Raising a lower bound with T1 and T2 operators, a few at a time: 7 electrons in 6 orbitals of Sc(NH)H⁻ with its Sc–N bond stretched to 3.25 Å

Sc(NH)H⁻, bent to 120°, with its Sc–N bond stretched from 1.74 to 3.25 Å. It lies in the xy plane. Bond lengths in Å: N–H3 1.02. We keep 7 electrons in 6 delocalized ROHF/def2-SVP orbitals of the doublet, named by their main parts, and freeze the other 24. Filled in the mean field: 1 = σ(N–H3) + sp(N), 2 = σ(N–H3) − sp(N), 3 = p(N). Half filled: 4 = pz(N). Empty: 5 = dx²−y²(Sc), 6 = σ*(N–H3).

Let a_p and b_p remove an up and a down electron from orbital p, and E_pq = a_p†a_q + b_p†b_q. Then H = Σ h_pq E_pq + ½ Σ (pq|rs) (E_pq E_rs − δ_qr E_ps) is defined by these rounded integrals, with h_pq = h_qp and (pq|rs) = (qp|rs) = (rs|pq). Any others are set to zero. That can drop small repulsion integrals, apart from their mean field, which we add to h. With that and the rounding, this H is only a model of the active space. Energies are in millihartree.
h11 = −3916, h22 = −3243, h33 = −3279, h44 = −3346, h55 = −890, h66 = −2703, h12 = 31, h15 = −91, h16 = −498, h25 = 180, h26 = −402, h35 = −25, h56 = −77
(11|11) = 652, (11|22) = 546, (11|33) = 580, (11|44) = 592, (11|55) = 161, (11|66) = 615, (22|22) = 551, (22|33) = 514, (22|44) = 524, (22|55) = 186, (22|66) = 524, (33|33) = 609, (33|44) = 561, (33|55) = 173, (33|66) = 514, (44|44) = 637, (44|55) = 172, (44|66) = 525, (55|55) = 543, (55|66) = 150, (66|66) = 659
(12|12) = 118, (13|13) = 102, (14|14) = 105, (15|15) = 2, (16|16) = 103, (23|23) = 37, (24|24) = 38, (25|25) = 7, (26|26) = 105, (34|34) = 31, (36|36) = 26, (46|46) = 27, (56|56) = 4
(11|12) = 47, (11|15) = 14, (11|16) = 101, (11|25) = −36, (11|26) = 45, (11|35) = 5, (11|56) = 18, (22|12) = −27, (22|15) = 14, (22|16) = 33, (22|25) = −32, (22|26) = 66, (22|35) = 3, (22|56) = 10, (33|12) = −33, (33|15) = 20, (33|16) = 101, (33|25) = −31, (33|26) = 80, (33|35) = 5, (33|56) = 11, (44|12) = −34, (44|15) = 21, (44|16) = 106, (44|25) = −32, (44|26) = 84, (44|35) = 4, (44|56) = 11, (55|12) = −25, (55|15) = −3, (55|16) = 4, (55|25) = 26, (55|26) = 24, (55|35) = −2, (55|56) = −25, (66|12) = 87, (66|15) = 7, (66|16) = 59, (66|25) = −36, (66|26) = −6, (66|35) = 4, (66|56) = 24
(12|15) = −11, (12|16) = −2, (12|26) = −73, (12|56) = 11, (13|23) = −32, (13|35) = 8, (13|36) = 34, (14|24) = −33, (14|45) = 8, (14|46) = 36, (15|16) = 8, (15|25) = −2, (15|26) = 11, (16|25) = −2, (16|26) = 63, (16|56) = −2, (23|35) = −5, (24|45) = −5, (25|56) = −2, (26|56) = −10, (35|36) = 2, (45|46) = 2

E₀ is the lowest energy of this finite-basis H for 7 electrons with total spin 1/2. ⟨H⟩ is linear in the moments γ_pq = ⟨E_pq⟩ and Γ(pq|rs) = ⟨E_pq E_rs⟩ − δ_qr γ_ps, the spin-free one- and two-electron reduced density matrices (RDMs). As H is real, we can take the state to be real, with γ_pq = γ_qp and Γ(pq|rs) = Γ(rs|pq) = Γ(qp|sr). Minimizing ⟨H⟩ over all values of the moments that meet a chosen set of necessary conditions is a semidefinite program, and gives a lower bound (the variational 2-RDM method, or bootstrap).

Our operators are the excitations E_pq, the triplet excitations M_pq = √6 b_p†a_q, the singlet pairs S_pq = b_q a_p + b_p a_q, the triplet pairs T_pq = √6 a_q a_p, the hole pairs S† and T†, and c_p = √2 a_p and c†. The square roots only clear fractions. Averaging a state over all directions of its spin leaves γ and Γ unchanged, so we always do so, for trial states too. Then γ and Γ determine the averages of our operators' products, through ⟨a_p†a_q⟩ = γ_pq/2, ⟨a_p†b_r†b_s a_q⟩ = [2Γ(pq|rs) + Γ(ps|rq)]/6 and ⟨a_p†a_r†a_s a_q⟩ = [Γ(pq|rs) − Γ(ps|rq)]/6, and the same with a and b exchanged.

The N-representability conditions that we impose are:
- Sum rules, two for the number of electrons and one for the total spin: Σ γ_pp = 7, Σ_r Γ(pq|rr) = 6γ_pq and Σ Γ(pq|qp) = −12.
- The square O†O has ⟨O†O⟩ ≥ 0 for every real combination O of the operators in a chosen basis, so that their moment matrix ⟨A†B⟩ is positive semidefinite. It has a block for each type of operator, and the constant 1 counts as type E. Complete blocks give the P (S, T), Q (S†, T†) and G (E, M) conditions.

For a cubic operator O, the three-body terms cancel in the anticommutator {O†, O} = O†O + OO†, which we take as its square. So ⟨{O†, O}⟩ ≥ 0 is one more condition on the same moments (Erdahl). Cubic operators in the basis get blocks of their own, with entries ⟨{A†, B}⟩. The blocks Ec and Ma hold the products E_pq c_r (spin 1/2) and M_pq a_r (spin 3/2), and if complete they give the T2 condition. Sc and Ta hold S_pq c_r (spin 1/2) and T_pq a_r (spin 3/2), and give T1. Not all are independent, as S_pq c_r + S_qr c_p + S_rp c_q = 0. As in the T2′ condition, block Ec can also take linear operators L′ and L″, through ⟨(O + L′)†(O + L′) + (O + L″)(O + L″)†⟩ ≥ 0. We still write this as ⟨{O†, O}⟩, counting L′ and L″ among O's terms and marking them, as in c1′ and c1″.

This H is small enough to diagonalize, so we do that first. To make a trial state, we take the main kets of the exact lowest state, and optimize and round their amplitudes. This trial state, which we don't normalize, gives an upper bound. In its kets, pq creates the singlet pair a_p†b_q† + a_q†b_p†, pp creates a_p†b_p†, and a lone p creates a_p†.
ψ = 500|11 22 33 4⟩ − 35|11 33 66 4⟩ − 22|22 33 66 4⟩ + 20|12 33 66 4⟩ − 17|14 22 33 6⟩ − 9|11 22 66 4⟩ − 8|16 22 33 4⟩ − 5|11 33 45 2⟩ + 4|11 33 46 2⟩ − 4|15 26 33 4⟩ + 4|22 33 45 1⟩ − 3|11 33 55 4⟩ + 2|11 26 33 4⟩ − 2|22 33 56 4⟩
Its energy is U ≈ −13203.963, and its correlation energy, counted from its first ket, is 20. The orbitals hold 1.99, 1.99, 2.00, 1.00, 0.00 and 0.02 electrons. By the gap we mean U minus the lower bound, and by a gain or loss a rise or fall of the lower bound. We also use E₀ to judge our progress and decide when to stop.

We start with every linear and quadratic operator in the basis. The bound is then −13206.97.

At each step we look for single operators or small groups that would rule out the current minimizer, and shortlist them, mainly by cheap estimates that use ψ. We try each candidate by solving again, and keep the one that raises the bound most per operator. Those that we show or work through are picked afterwards: the winner, and a sample that favours large gains and violations. Choices are made before rounding, and ties or very near ties are broken arbitrarily. Gains, losses and computed bounds follow from the rounded gaps, so a very small gain or loss shows as zero. Moments, matrix entries, weights and other diagnostics are each rounded from unrounded values, so they can disagree in the last digits, or show as zero when small. Numbers are computed in floating point unless they are called proved. Proved bounds are rounded outwards, and the windows between them come from the printed numbers, as do percentages. By the minimizer we mean the optimal moments, taken near their analytic centre if they aren't unique.

The dual solution is a certificate: it writes ⟨H⟩ as the bound plus nonnegative terms, such as weighted squares. A term's slack is its value in ψ, so the slacks add up to the gap and show where the bound, or ψ, falls short. In a tight certificate, an operator's square can therefore have a large weight only if the operator nearly annihilates ψ. A certificate's split into squares isn't unique, so squares that we quote in different places can come from different splits. If a square averages to −v at the minimizer, forcing it up to zero should raise the bound by about kv²/2, where k is its stiffness. A new operator often gains more than that, since it allows other squares too. One extra solve gives the stiffness of every square: 1/k = gᵀ(∇²Φ)⁻¹g, where g is the gradient of that average with respect to the independent moments, and Φ = −μ Σ log det is the interior-point solver's barrier, summed over the blocks and scalar inequalities, at the central path's point with μ = gap/200.

Step 1. The gap is 3.01. We try 13 candidates, and show 6.
Terms with most slack, taking at most one from each block: the square of M16 + 0.64 M66 + 0.36 M22 + 0.28 M26 + … with weight 106 has 0.7; the square of S14† − 0.23 S24† + 0.09 S46† + 0.04 S45† with weight 102 has 0.36.
The off-diagonal moments that lower the minimizer's energy most, relative to ψ, are Γ(14|46) = −0.09 (−0.05 in ψ; coefficient 72 in ⟨H⟩, counting every term with this moment), Γ(16|33) = −0.003 (0.004 in ψ; coefficient 202 in ⟨H⟩) and Γ(14|41) = −1.005 (−0.994 in ψ; coefficient 105 in ⟨H⟩).
add | lowest eigenvector of the enlarged matrix | eigenvalue −v | eigenvector's square in ψ | k | kv²/2 | gain
E41c4, E66c6, c6′ | 0.7 c6′ − 0.7 E66c6 + 0.03 E41c4 | −0.0019 | 0.0017 | 120000 | 0.22 | 0.29
M44a6, M61a6 | M61a6 − 0.06 M44a6 | −0.010 | 0.0062 | 12000 | 0.60 | 0.59
M44a6, M61a6, M62a6 | 0.9 M61a6 + 0.3 M62a6 − 0.06 M44a6 | −0.011 | 0.0061 | 9900 | 0.60 | 0.64
S11c6, S12c6 | 0.8 S12c6 + 0.5 S11c6 | −0.0026 | 0.0027 | 16000 | 0.05 | 0.07
T12a6 | T12a6 | −0.0017 | 0.0055 | 12000 | 0.02 | 0.02
T34a5 | T34a5 | −0.00053 | 0.0015 | 2200 | <0.01 | 0.00
We keep M44a6 and M61a6. The new certificate has M44a6 in the square of M61a6 − 0.05 M44a6, with weight 90, and its cross terms with M44a6 supply 18 of the coefficient 72 of Γ(14|46) in ⟨H⟩.

Step 2. The gap is 2.420. We try 29 candidates, and show 8.
Slack in each block or other part of the certificate, leaving out any that rounds to zero: E 0.67, M 0.53, S 0.18, S† 0.50, T† 0.11, Ma 0.43.
The minimizer has Γ(66|66) = 0.0230 (0.0205 in ψ) and Γ(44|44) = 0.56 (0.00 in ψ). For A = M61a6, B = M62a6 and C = M44a6,
⟨{A†, A}⟩ = 3γ66 − Γ(11|66) − 2Γ(16|61) − 3Γ(66|66) = 0.0052
⟨{A†, B}⟩ = −Γ(12|66) − 2Γ(16|62) = 0.0002, ⟨{B†, B}⟩ = 3γ66 − Γ(22|66) − 2Γ(26|62) − 3Γ(66|66) = 0.0023
⟨{A†, C}⟩ = −2Γ(14|46) − Γ(16|44) = 0.106, ⟨{B†, C}⟩ = −2Γ(24|46) − Γ(26|44) = 0.051, ⟨{C†, C}⟩ = 3γ44 − 3Γ(44|44) − Γ(44|66) − 2Γ(46|64) = 2.17
So O = A + 0.8B − 0.07C has ⟨{O†, O}⟩ = −0.0029, against 0.0085 in ψ.
Adding M62a6 would give the enlarged matrix the lowest eigenvalue −0.0018, whose eigenvector's square has stiffness 20000, which suggests a gain of 0.032. It gains 0.055.
Other candidates:
add | eigenvector | −v | in ψ | k | kv²/2 | gain
E41c2, E46c2 | E46c2 + 0.07 E41c2 | −0.0095 | 0.0084 | 1300 | 0.059 | 0.043
E46c2 | E46c2 | −0.0027 | 0.013 | 1100 | 0.004 | 0.007
M21a2 | 0.8 M61a6 + 0.6 M21a2 − 0.04 M44a6 | −0.0013 | 0.0032 | 29000 | 0.025 | 0.062
M33a6 | M61a6 − 0.07 M33a6 − 0.05 M44a6 | −0.0039 | 0.0048 | 13000 | 0.10 | 0.083
M33a6, M61a5 | M61a6 + 0.3 M61a5 − 0.07 M33a6 − 0.05 M44a6 | −0.0064 | 0.0049 | 11000 | 0.23 | 0.253
M61a5 | M61a6 + 0.3 M61a5 − 0.05 M44a6 | −0.0028 | 0.0051 | 23000 | 0.090 | 0.153
T34a5 | T34a5 | −0.0028 | 0.0015 | 2600 | 0.010 | 0.024
We keep M61a5, which takes two electrons from σ(N–H3) + sp(N) and dx²−y²(Sc) and puts one into σ*(N–H3). Since M61a5 takes an electron from the nearly empty dx²−y²(Sc), and its adjoint puts an electron into the nearly full σ(N–H3) + sp(N), both nearly annihilate ψ, and its square averages to only 0.025 there. The new certificate has M61a5 in the square of M61a6 + 0.16 M61a5 − 0.05 M44a6, with weight 93, and its cross terms with M61a5 supply 30 of the coefficient 36 of Γ(11|56) in ⟨H⟩.

Step 3. The gap is 2.267. We try 30 candidates, and show 5.
Gains from some candidates: E14c6, E64c6 and E66c4 → 0.046; E41c2, E42c6 and E46c2 → 0.050; M33a6 → 0.100; M62a5 → 0.025; T34a5 → 0.022.
A larger group can help where its members can't. So when progress is slow, we may also add many of a block's operators at once, and repeatedly drop those that the certificate needs least. Of the groups along the way that are small enough for one step (never over 14) and keep over 15% of the gain that the pruning starts with, we take the one that gains most per operator. Blocks that are hardly violated or lack fewer than four operators are left out. A dash means that the operators added gain too little to be worth pruning, or that pruning left no such group. In blocks Ec, Ma and Sc the pruning starts from only 64 of the missing operators.
block | lowest eigenvalue if complete | missing operators | gain from all | group left by pruning | its gain | per operator
Ec | −0.034 | 228 | 2.164 | E22c3, E23c2, E41c2, E46c2 | 0.059 | 0.015
Ma | −0.010 | 87 | 0.870 | M21a6, M22a6, M33a6, M62a6 | 0.309 | 0.077
Sc | −0.031 | 90 | 1.383 | S22c1, S33c1, S44c1, S66c1, S66c2 | 0.291 | 0.058
Ta | −0.0037 | 20 | 0.047 | – | – | –
We keep M33a6, which takes two electrons from p(N) and σ*(N–H3) and puts one into p(N).

Step 4. The gap is 2.167. We try 28 candidates, and show 9.
Terms with most slack: the square of M61a6 + 0.15 M61a5 − 0.05 M44a6 − 0.03 M33a6 with weight 106 has 0.5; the square of M16 + 0.21 M22 + 0.21 M15 − 0.17 M25 + … with weight 144 has 0.34; the square of E12 + 0.99 E66 + 0.68 E11 − 1.95 + … with weight 73 has 0.26.
(a) The minimizer has Γ(14|46) = −0.078 (−0.054 in ψ; coefficient 72 in ⟨H⟩) and Γ(66|66) = 0.0219 (0.0205 in ψ). For A = M61a6, B = M22a6, C = M61a5 and D = M44a6,
⟨{A†, A}⟩ = 3γ66 − Γ(11|66) − 2Γ(16|61) − 3Γ(66|66) = 0.00883
⟨{A†, B}⟩ = −2Γ(12|26) − Γ(16|22) = −0.00141, ⟨{B†, B}⟩ = 3γ22 − 3Γ(22|22) − Γ(22|66) − 2Γ(26|62) = 0.0108
⟨{A†, C}⟩ = Γ(11|56) − Γ(15|61) − 3Γ(56|66) = −0.00416, ⟨{B†, C}⟩ = 0, ⟨{C†, C}⟩ = 3γ66 + Γ(11|55) − 2Γ(11|66) − Γ(15|51) − Γ(16|61) − 2Γ(55|66) − Γ(56|65) = 0.0283
⟨{A†, D}⟩ = −2Γ(14|46) − Γ(16|44) = 0.1564, ⟨{B†, D}⟩ = −Γ(22|44) − 2Γ(24|42) = 0.009, ⟨{C†, D}⟩ = 0, ⟨{D†, D}⟩ = 3γ44 − 3Γ(44|44) − Γ(44|66) − 2Γ(46|64) = 2.982
So O = A + 0.2B + 0.15C − 0.05D has ⟨{O†, O}⟩ = −0.00028, against 0.0050 in ψ.
Adding M22a6 would give eigenvalue −0.00033 and stiffness 140000, so we expect 0.008. It gains 0.019.
(b) The minimizer has Γ(14|46) = −0.078 (−0.054 in ψ; coefficient 72 in ⟨H⟩) and Γ(66|66) = 0.0219 (0.0205 in ψ). For A = M61a6, B = M62a6 and C = M44a6,
⟨{A†, A}⟩ = 3γ66 − Γ(11|66) − 2Γ(16|61) − 3Γ(66|66) = 0.0088
⟨{A†, B}⟩ = −Γ(12|66) − 2Γ(16|62) = 0.0002, ⟨{B†, B}⟩ = 3γ66 − Γ(22|66) − 2Γ(26|62) − 3Γ(66|66) = 0.0063
⟨{A†, C}⟩ = −2Γ(14|46) − Γ(16|44) = 0.156, ⟨{B†, C}⟩ = −2Γ(24|46) − Γ(26|44) = 0.073, ⟨{C†, C}⟩ = 3γ44 − 3Γ(44|44) − Γ(44|66) − 2Γ(46|64) = 2.98
So O = A + 0.6B − 0.07C has ⟨{O†, O}⟩ = −0.0021, against 0.0076 in ψ.
Adding M62a6 would give eigenvalue −0.0017 and stiffness 31000, so we expect 0.045. It gains 0.096.
Gains from other candidates: E41c2 and E46c2 → 0.062; M11a2 → 0.009; M44a5 → 0.021; M51a6 → 0.018; M55a6 → 0.016; M62a5 → 0.057; T34a5 → 0.027.
We keep M62a6, which takes two electrons from σ(N–H3) − sp(N) and σ*(N–H3) and puts one into σ*(N–H3).

Step 5. The gap is 2.071. We try 48 candidates, and show 4.
Off the diagonal, the energy is lowered most by Γ(14|46) = −0.078 (−0.054 in ψ; coefficient 72 in ⟨H⟩), Γ(11|25) = 0.039 (0.020 in ψ; coefficient −72 in ⟨H⟩), Γ(25|33) = 0.038 (0.020 in ψ; coefficient −62 in ⟨H⟩) and Γ(16|33) = −0.001 (0.004 in ψ; coefficient 202 in ⟨H⟩).
Gains from some candidates: E41c2 and E46c2 → 0.050; M21a6 and M22a6 → 0.113; S14c2, S24c6 and S46c2 → 0.019; T34a5 → 0.026.
We again add many operators at once and prune them. In blocks Ec, Ma and Sc the pruning starts from only 64 of the missing operators.
block | lowest eigenvalue if complete | missing operators | gain from all | group left by pruning | its gain | per operator
Ec | −0.036 | 228 | 1.968 | E14c6, E22c3, E23c2, E61c4, E64c1, E64c6, E66c4 | 0.072 | 0.010
Ma | −0.012 | 85 | 0.674 | M21a6, M22a6 | 0.113 | 0.057
Sc | −0.034 | 90 | 1.221 | S11c2, S22c1, S33c1, S66c1 | 0.247 | 0.062
Ta | −0.0036 | 20 | 0.071 | – | – | –
We keep S11c2, S22c1, S33c1 and S66c1.

Step 6. The gap is 1.824. We try 31 candidates, and show 7.
Gains from some candidates: E41c2, E46c1 and E46c2 → 0.046; E41c2 and E46c2 → 0.043; M25a6 → 0.050; S14c2 and S46c2 → 0.014; S25c6 → 0.077; S44c1 → 0.012; T13a5 → 0.003.
We again add many operators at once and prune them. In blocks Ec, Ma and Sc the pruning starts from only 64 of the missing operators.
block | lowest eigenvalue if complete | missing operators | gain from all | group left by pruning | its gain | per operator
Ec | −0.035 | 228 | 1.721 | – | – | –
Ma | −0.010 | 85 | 0.559 | M11a5, M12a6, M22a5, M22a6, M32a3, M41a5, M42a4, M42a5, M52a5, M52a6, M61a2 | 0.305 | 0.028
Sc | −0.036 | 86 | 0.974 | S15c6, S33c2, S44c1, S55c1, S55c2, S66c2 | 0.232 | 0.039
Ta | −0.0048 | 20 | 0.076 | – | – | –
We keep S25c6, which takes three electrons from σ(N–H3) − sp(N), dx²−y²(Sc) and σ*(N–H3).

Step 7. The gap is 1.747. We try 30 candidates, and show 10.
The minimizer has γ55 = 0.004 (0.001 in ψ). For A = T12a5,
⟨{A†, A}⟩ = 6 − 3γ11 − 3γ22 − 3γ55 + Γ(11|22) + Γ(11|55) − Γ(12|21) − Γ(15|51) + Γ(22|55) − Γ(25|52) = −0.0016
So O = A has ⟨{O†, O}⟩ = −0.0016, against 0.00049 in ψ.
Adding T12a5 would give eigenvalue −0.0016 and stiffness 4100, so we expect 0.005. It gains 0.007.
Other candidates:
add | eigenvector | −v | in ψ | k | kv²/2 | gain
E41c2, E46c1, E46c2 | 0.9 E46c2 + 0.4 E46c1 + 0.07 E41c2 | −0.015 | 0.0044 | 660 | 0.074 | 0.058
E41c2, E46c2 | E46c2 + 0.07 E41c2 | −0.012 | 0.0089 | 1000 | 0.072 | 0.051
M25a6 | 0.9 M61a6 + 0.4 M62a6 − 0.05 M44a6 − 0.013 M25a6 + … | −0.00065 | 0.0043 | 120000 | 0.025 | 0.049
M51a6 | 0.9 M61a6 + 0.3 M62a6 + 0.1 M61a5 + 0.09 M51a6 + … | −0.00029 | 0.0044 | 140000 | 0.006 | 0.016
M52a6 | 0.9 M61a6 + 0.3 M62a6 − 0.2 M52a6 + 0.1 M61a5 + … | −0.00079 | 0.0050 | 75000 | 0.023 | 0.052
S11c5 | 0.9 S66c1 − 0.4 S25c6 + 0.09 S11c5 + 0.07 S22c1 + … | −0.00022 | 0.00058 | 170000 | 0.004 | 0.012
S66c2 | 0.9 S66c1 + 0.5 S66c2 − 0.2 S25c6 + 0.04 S22c1 + … | −0.0018 | 0.0010 | 17000 | 0.028 | 0.056
T13a5 | T13a5 | −0.0034 | 0.0010 | 600 | 0.003 | 0.003
T34a5 | T34a5 | −0.0050 | 0.0015 | 3400 | 0.043 | 0.044
We keep S66c2, which takes three electrons from σ(N–H3) − sp(N) and σ*(N–H3). Since S66c2 takes an electron from the nearly empty σ*(N–H3), and its adjoint puts an electron into the nearly full σ(N–H3) − sp(N), both nearly annihilate ψ, and its square averages to only 0.032 there. The new certificate has S66c2 in the square of S66c1 − 0.36 S25c6 + 0.25 S66c2 + 0.06 S22c1 + …, with weight 61, and its cross terms with S66c2 supply 125 of the coefficient 174 of Γ(12|66) in ⟨H⟩.

Step 8. The gap is 1.691. We try 30 candidates, and show 10.
The minimizer has Γ(22|44) = 2.08 (1.99 in ψ). For A = E46c2 and B = E41c2,
⟨{A†, A}⟩ = 2γ44 − Γ(22|44) + Γ(22|66) + 2Γ(46|64) = −0.001
⟨{A†, B}⟩ = 2Γ(14|46) + Γ(16|22) = −0.143, ⟨{B†, B}⟩ = 2γ44 + Γ(11|22) + 2Γ(14|41) − Γ(22|44) = 1.89
So O = A + 0.1B has ⟨{O†, O}⟩ = −0.011, against 0.012 in ψ.
Adding E41c2 and E46c2 would give eigenvalue −0.011 and stiffness 980, so we expect 0.059. They gain 0.038, and separately they gain 0.000 and 0.000.
Other candidates:
add | eigenvector | −v | in ψ | k | kv²/2 | gain
E14c6, E64c6, E66c4 | 0.9 E64c6 + 0.4 E66c4 + 0.06 E14c6 | −0.013 | 0.0040 | 850 | 0.072 | 0.041
M25a6 | 0.9 M61a6 + 0.4 M62a6 − 0.05 M44a6 − 0.014 M25a6 + … | −0.00070 | 0.0044 | 120000 | 0.029 | 0.052
M51a6 | 0.9 M61a6 + 0.2 M62a6 + 0.1 M61a5 + 0.1 M51a6 + … | −0.00047 | 0.0045 | 92000 | 0.010 | 0.026
M52a6 | 0.9 M61a6 + 0.2 M62a6 − 0.2 M52a6 + 0.1 M61a5 + … | −0.00077 | 0.0049 | 78000 | 0.023 | 0.047
M55a6 | 0.9 M61a6 + 0.3 M62a6 − 0.2 M55a6 + 0.1 M61a5 + … | −0.00028 | 0.0041 | 83000 | 0.003 | 0.015
S14c2, S46c1, S46c2 | 0.9 S46c2 + 0.4 S46c1 + 0.06 S14c2 | −0.016 | 0.0039 | 500 | 0.064 | 0.039
S56c1 | 0.9 S66c1 + 0.3 S56c1 − 0.3 S25c6 + 0.07 S22c1 + … | −0.00055 | 0.00079 | 15000 | 0.002 | 0.008
T13a5 | T13a5 | −0.0053 | 0.0010 | 580 | 0.008 | 0.007
T34a5 | T34a5 | −0.0045 | 0.0015 | 3200 | 0.032 | 0.030
We keep M25a6, which takes two electrons from dx²−y²(Sc) and σ*(N–H3) and puts one into σ(N–H3) − sp(N).

Step 9. The gap is 1.639. We try 30 candidates, and show 8.
The minimizer has γ44 = 1.05 (1.00 in ψ). For A = S46c2, B = S46c1 and C = S14c2,
⟨{A†, A}⟩ = 4 − 2γ22 − 2γ44 − 2γ66 + Γ(22|44) + Γ(22|66) + 2Γ(44|66) + 2Γ(46|64) = −0.003
⟨{A†, B}⟩ = −2γ12 + Γ(12|44) + Γ(12|66) = −0.009, ⟨{B†, B}⟩ = 4 − 2γ11 − 2γ44 − 2γ66 + Γ(11|44) + Γ(11|66) + 2Γ(44|66) + 2Γ(46|64) = 0.00
⟨{A†, C}⟩ = −2γ16 + 2Γ(14|46) + Γ(16|22) + 2Γ(16|44) = −0.141, ⟨{B†, C}⟩ = γ26 + Γ(12|61) − Γ(24|46) − Γ(26|44) = 0.02, ⟨{C†, C}⟩ = 4 − 2γ11 − 2γ22 − 2γ44 + Γ(11|22) + 2Γ(11|44) + 2Γ(14|41) + Γ(22|44) = 2.08
So O = A + 0.4B + 0.1C has ⟨{O†, O}⟩ = −0.016, against 0.0093 in ψ.
Adding S14c2, S46c1 and S46c2 would give eigenvalue −0.016 and stiffness 490, so we expect 0.063. They gain 0.035, and separately they gain 0.000, 0.000 and 0.002.
Other candidates:
add | eigenvector | −v | in ψ | k | kv²/2 | gain
E14c6, E64c6, E66c4 | 0.9 E64c6 + 0.4 E66c4 + 0.06 E14c6 | −0.013 | 0.0040 | 810 | 0.068 | 0.037
E41c2, E46c2 | E46c2 + 0.07 E41c2 | −0.012 | 0.0089 | 960 | 0.069 | 0.037
M51a5 | 0.8 M61a6 + 0.5 M51a5 + 0.2 M62a6 − 0.04 M44a6 + … | −0.0025 | 0.0033 | 6100 | 0.019 | 0.052
M52a5 | 0.8 M61a6 + 0.5 M62a6 + 0.3 M52a5 − 0.05 M44a6 + … | −0.00045 | 0.0040 | 51000 | 0.005 | 0.025
M63a5 | M63a5 + … | −0.0034 | 0.0035 | 150 | 0.001 | 0.001
S26c1 | 0.9 S66c1 + 0.4 S66c2 − 0.3 S26c1 − 0.2 S25c6 + … | −0.00035 | 0.0012 | 45000 | 0.003 | 0.009
T34a5 | T34a5 | −0.0041 | 0.0015 | 3200 | 0.027 | 0.028
We keep M51a5, which takes two electrons from σ(N–H3) + sp(N) and dx²−y²(Sc) and puts one into dx²−y²(Sc).

Step 10. The gap is 1.587. We try 48 candidates, and show 10.
The minimizer has Γ(11|55) = 0.0038 (0.0009 in ψ) and Γ(11|12) = −0.0065 (−0.0058 in ψ; coefficient 94 in ⟨H⟩). For A = M12a5, B = M22a5 and C = M11a5,
⟨{A†, A}⟩ = 3γ11 − 2Γ(11|22) − 2Γ(11|55) − Γ(12|21) − Γ(15|51) + Γ(22|55) − Γ(25|52) = 0.027
⟨{A†, B}⟩ = 3γ12 − 3Γ(12|22) − 2Γ(12|55) − Γ(15|52) = −0.0185, ⟨{B†, B}⟩ = 3γ22 − 3Γ(22|22) − Γ(22|55) − 2Γ(25|52) = 0.009
⟨{A†, C}⟩ = −3Γ(11|12) + Γ(12|55) − Γ(15|52) = 0.0194, ⟨{B†, C}⟩ = −Γ(11|22) − 2Γ(12|21) = −0.0096, ⟨{C†, C}⟩ = 3γ11 − 3Γ(11|11) − Γ(11|55) − 2Γ(15|51) = 0.011
So O = A + 0.9B − 0.7C has ⟨{O†, O}⟩ = −0.0087, against 0.0037 in ψ.
Adding M11a5, M12a5 and M22a5 would give eigenvalue −0.0041 and stiffness 6700, so we expect 0.056. They gain 0.069, and separately they gain 0.003, 0.000 and 0.000.
Other candidates:
add | eigenvector | −v | in ψ | k | kv²/2 | gain
E14c6, E64c6, E66c4 | 0.9 E64c6 + 0.4 E66c4 + 0.05 E14c6 | −0.013 | 0.0039 | 740 | 0.063 | 0.032
E41c2, E46c2 | E46c2 + 0.07 E41c2 | −0.012 | 0.0088 | 850 | 0.061 | 0.033
E46c1, E46c2 | 0.8 E46c2 + 0.6 E46c1 | −0.0075 | 0.0067 | 510 | 0.014 | 0.011
M15a6, M62a5 | 0.9 M62a5 − 0.3 M62a6 − 0.2 M51a5 − 0.1 M61a6 + … | −0.0037 | 0.00067 | 2900 | 0.020 | 0.041
S14c2, S46c1, S46c2 | 0.9 S46c2 + 0.4 S46c1 + 0.06 S14c2 | −0.016 | 0.0039 | 450 | 0.058 | 0.032
S14c2, S46c2 | S46c2 + 0.07 S14c2 | −0.012 | 0.0084 | 310 | 0.022 | 0.015
S16c5 | 0.8 S66c1 − 0.5 S16c5 − 0.3 S25c6 + 0.2 S66c2 + … | −0.0012 | 0.00076 | 17000 | 0.012 | 0.029
S56c1 | 0.8 S66c1 + 0.5 S56c1 − 0.1 S66c2 − 0.1 S25c6 + … | −0.0021 | 0.00092 | 6900 | 0.015 | 0.037
T34a5 | T34a5 | −0.0047 | 0.0015 | 2900 | 0.032 | 0.044
We keep T34a5, which takes three electrons from p(N), pz(N) and dx²−y²(Sc).

Step 11. The gap is 1.543. We try 51 candidates, and show 7.
Terms with most slack: the square of M61a6 + 0.33 M62a6 + 0.15 M51a5 + 0.06 M61a5 + … with weight 113 has 0.53; the square of M16 + 0.23 M15 − 0.18 M25 + 0.18 M22 + … with weight 159 has 0.20; the square of S14† − 0.42 S24† + 0.06 S46† + 0.04 S45† + … with weight 91 has 0.17.
Gains from some candidates: E41c2 and E46c2 → 0.030; M52a6 → 0.030; S14c2 and S46c2 → 0.013; S16c5 → 0.020; S22c6 → 0.006; S33c2 → 0.026; T12a5 → 0.017.
We again add many operators at once and prune them. In blocks Ec, Ma and Sc the pruning starts from only 64 of the missing operators.
block | lowest eigenvalue if complete | missing operators | gain from all | group left by pruning | its gain | per operator
Ec | −0.024 | 228 | 1.440 | E14c6, E64c6, E66c4 | 0.026 | 0.0087
Ma | −0.0085 | 83 | 0.404 | M11a5, M12a5, M22a5, M22a6, M61a2, M62a5 | 0.150 | 0.025
Sc | −0.029 | 84 | 0.708 | S11c6, S12c6, S16c2, S16c5, S22c5, S22c6, S33c2, S33c6, S44c1, S55c1, S55c2, S66c5 | 0.382 | 0.032
Ta | −0.0025 | 19 | 0.057 | – | – | –
We keep S11c6, S12c6, S16c2, S16c5, S22c5, S22c6, S33c2, S33c6, S44c1, S55c1, S55c2 and S66c5.

Step 12. The gap is 1.161. We try 48 candidates, and show 8.
Slack by part: E 0.07, M 0.28, S 0.04, S† 0.18, T† 0.03, Ma 0.36, Sc 0.17, Ta 0.03.
(a) The minimizer has Γ(66|66) = 0.0217 (0.0205 in ψ). For A = M21a2, B = M61a6, C = M51a5 and D = M44a6,
⟨{A†, A}⟩ = 3γ22 − Γ(11|22) − 2Γ(12|21) − 3Γ(22|22) = 0.00053
⟨{A†, B}⟩ = −Γ(22|66) − 2Γ(26|62) = −0.00117, ⟨{B†, B}⟩ = 3γ66 − Γ(11|66) − 2Γ(16|61) − 3Γ(66|66) = 0.0073
⟨{A†, C}⟩ = −Γ(22|55) − 2Γ(25|52) = −0.0008, ⟨{B†, C}⟩ = −Γ(55|66) − 2Γ(56|65) = −0.0007, ⟨{C†, C}⟩ = 3γ55 − Γ(11|55) − 2Γ(15|51) − 3Γ(55|55) = 0.0030
⟨{A†, D}⟩ = 0, ⟨{B†, D}⟩ = −2Γ(14|46) − Γ(16|44) = 0.135, ⟨{C†, D}⟩ = 0, ⟨{D†, D}⟩ = 3γ44 − 3Γ(44|44) − Γ(44|66) − 2Γ(46|64) = 3.00
So O = A + 0.8B + 0.4C − 0.04D has ⟨{O†, O}⟩ = −0.0011, against 0.0038 in ψ.
Adding M21a2 would give eigenvalue −0.00093 and stiffness 34000, so we expect 0.015. It gains 0.027.
(b) The minimizer has Γ(46|64) = −0.018 (−0.010 in ψ; coefficient 27 in ⟨H⟩) and Γ(22|44) = 1.995 (1.987 in ψ). For A = E46c2 and B = E41c2,
⟨{A†, A}⟩ = 2γ44 − Γ(22|44) + Γ(22|66) + 2Γ(46|64) = −0.002
⟨{A†, B}⟩ = 2Γ(14|46) + Γ(16|22) = −0.134, ⟨{B†, B}⟩ = 2γ44 + Γ(11|22) + 2Γ(14|41) − Γ(22|44) = 1.98
So O = A + 0.1B has ⟨{O†, O}⟩ = −0.0090, against 0.012 in ψ.
Adding E41c2 and E46c2 would give eigenvalue −0.011 and stiffness 660, so we expect 0.040. They gain 0.013, and separately they gain 0.000 and 0.001.
(c) The minimizer has γ55 = 0.0019 (0.0007 in ψ). For A = T13a5,
⟨{A†, A}⟩ = 6 − 3γ11 − 3γ33 − 3γ55 + Γ(11|33) + Γ(11|55) − Γ(13|31) − Γ(15|51) + Γ(33|55) − Γ(35|53) = −0.00045
So O = A has ⟨{O†, O}⟩ = −0.00045, against 0.0010 in ψ.
Adding T13a5 would give eigenvalue −0.00045 and stiffness 1300, so we expect less than 0.001. It gains 0.000.
Gains from other candidates: M11a5 and M12a5 → 0.011; M52a6 → 0.023; S14c2, S46c1 and S46c2 → 0.023; S14c2 and S46c2 → 0.014; S26c5 → 0.004.
We keep M21a2, which takes two electrons from σ(N–H3) + sp(N) and σ(N–H3) − sp(N) and puts one into σ(N–H3) − sp(N). The new certificate has M21a2 in the square of M61a6 + 0.32 M21a2 + 0.27 M62a6 + 0.25 M51a5 + …, with weight 87, and its cross terms with M21a2 supply 30 of the coefficient 126 of Γ(16|62) in ⟨H⟩.

In tables, O combines the new operators, and perhaps some already in the basis, so that its square has a negative average at the minimizer.

Steps 13 to 17, showing only what we keep:
step | gap | add | O | ⟨{O†, O}⟩ | in ψ | gain
13 | 1.134 | S12c5 | S12c5 − 0.6 S22c5 − 0.2 S12c6 | −0.00084 | 0.00026 | 0.027
14 | 1.107 | S15c6 | S16c5 + 0.8 S66c2 + 0.4 S15c6 + 0.036 S11c2 − 0.03 S22c1 + 0.02 S33c2 | −0.00038 | 0.00082 | 0.025
15 | 1.082 | M44a5 | M61a6 + 0.23 M61a5 + 0.2 M51a5 + 0.2 M62a6 − 0.05 M44a6 − 0.015 M44a5 | −0.00013 | 0.0048 | 0.019
16 | 1.063 | M15a6 | M61a5 + 0.05 M15a6 + 0.04 M25a6 − 0.04 M44a5 | −0.0016 | 0.0015 | 0.020
17 | 1.043 | S26c5 | (no short one found with round coefficients and a sizeable violation) | – | – | 0.026

At step 12 we also tried adding many operators at once and pruning them, but got no better small group. With 32 operators added, the bound is −13204.980 and the gap is 1.017. We stop here, after trying two more steps and undoing them, because they gain little per operator. The first one's best candidate, M51a6, would gain only 0.011. Adding many operators at once and pruning them gives no better small group.

To judge what completing one block would gain, we can add up kv²/2 over the negative eigenvectors that it would have at the last minimizer:
block | lowest eigenvalue | Σ kv²/2 | gain
Ec | −0.018 | 0.64 | 0.914
Ma | −0.0049 | 0.14 | 0.172
Sc | −0.027 | 0.10 | 0.206
Ta | −0.0035 | 0.018 | 0.032
Completing every cubic block would leave a gap of 0.101.

To see which of the first 16 choices still matter, we take each out of the final basis in turn:
operators | gain when added | loss if removed now
M44a6, M61a6 | 0.59 | 0.565
M61a5 | 0.153 | 0.050
M33a6 | 0.100 | 0.080
M62a6 | 0.096 | 0.099
S11c2, S22c1, S33c1, S66c1 | 0.247 | 0.760
S25c6 | 0.077 | 0.025
S66c2 | 0.056 | 0.101
M25a6 | 0.052 | 0.027
M51a5 | 0.052 | 0.029
T34a5 | 0.044 | 0.062
S11c6, S12c6, S16c2, S16c5, S22c5, S22c6, S33c2, S33c6, S44c1, S55c1, S55c2, S66c5 | 0.382 | 0.420
M21a2 | 0.027 | 0.047
S12c5 | 0.027 | 0.049
S15c6 | 0.025 | 0.037
M44a5 | 0.019 | 0.046
M15a6 | 0.020 | 0.031

Call an orbital full if it holds over 1.5 electrons in ψ, empty if under 0.5, and otherwise half-full. This is what the bound loses when a whole class of operators is taken out of the basis, leaving aside the constant and any linear operators:
block | takes electrons from | puts them into | operators | loss
Ma | empty, empty | full | 2 | 0.034
Ma | full, full | full | 1 | 0.047
Ma | empty, full | full | 1 | 0.080
Ma | empty, half-full | half-full | 2 | 0.559
Ma | empty, full | empty | 4 | 0.641
Sc | full, full, full | – | 4 | 0.748
Sc | empty, full, full | – | 7 | 0.276
Sc | empty, empty, full | – | 8 | 0.834
Sc | full, half-full, half-full | – | 1 | 0.163
Sc | empty, empty, empty | – | 1 | 0.013
Ta | empty, full, half-full | – | 1 | 0.062

The sum-of-squares certificate for the conditions that we chose, rounded to rational numbers and verified in exact arithmetic, proves E₀ ≥ −13204.981. These are some of its main squares:
weight | operator | slack
86 | M61a6 + 0.4 M21a2 + 0.37 M62a6 + 0.13 M51a5 + … | 0.37
72 | S66c1 + 0.39 S12c6 − 0.3 S16c5 − 0.26 S12c5 + … | 0.06
29 | S16c2 − 0.47 S22c5 − 0.46 S12c6 + 0.44 S12c5 + … | 0.06
20 | M61a5 − 0.31 M62a6 + 0.19 M21a2 + 0.17 M51a5 + … | 0.04
20 | S16c5 − 0.45 S26c5 − 0.44 S55c1 + 0.39 S55c2 + … | 0.01
11 | S66c2 + 0.82 S26c5 + 0.61 S15c6 − 0.58 S12c5 + … | 0.01

With the trial state, we have proved −13204.981 ≤ E₀ ≤ −13203.963, a window of 1.018, or 5.1% of ψ's correlation energy. Our earlier diagonalization gave E₀ ≈ −13204.032, so the lower bound is off by 0.949 and the upper by 0.069.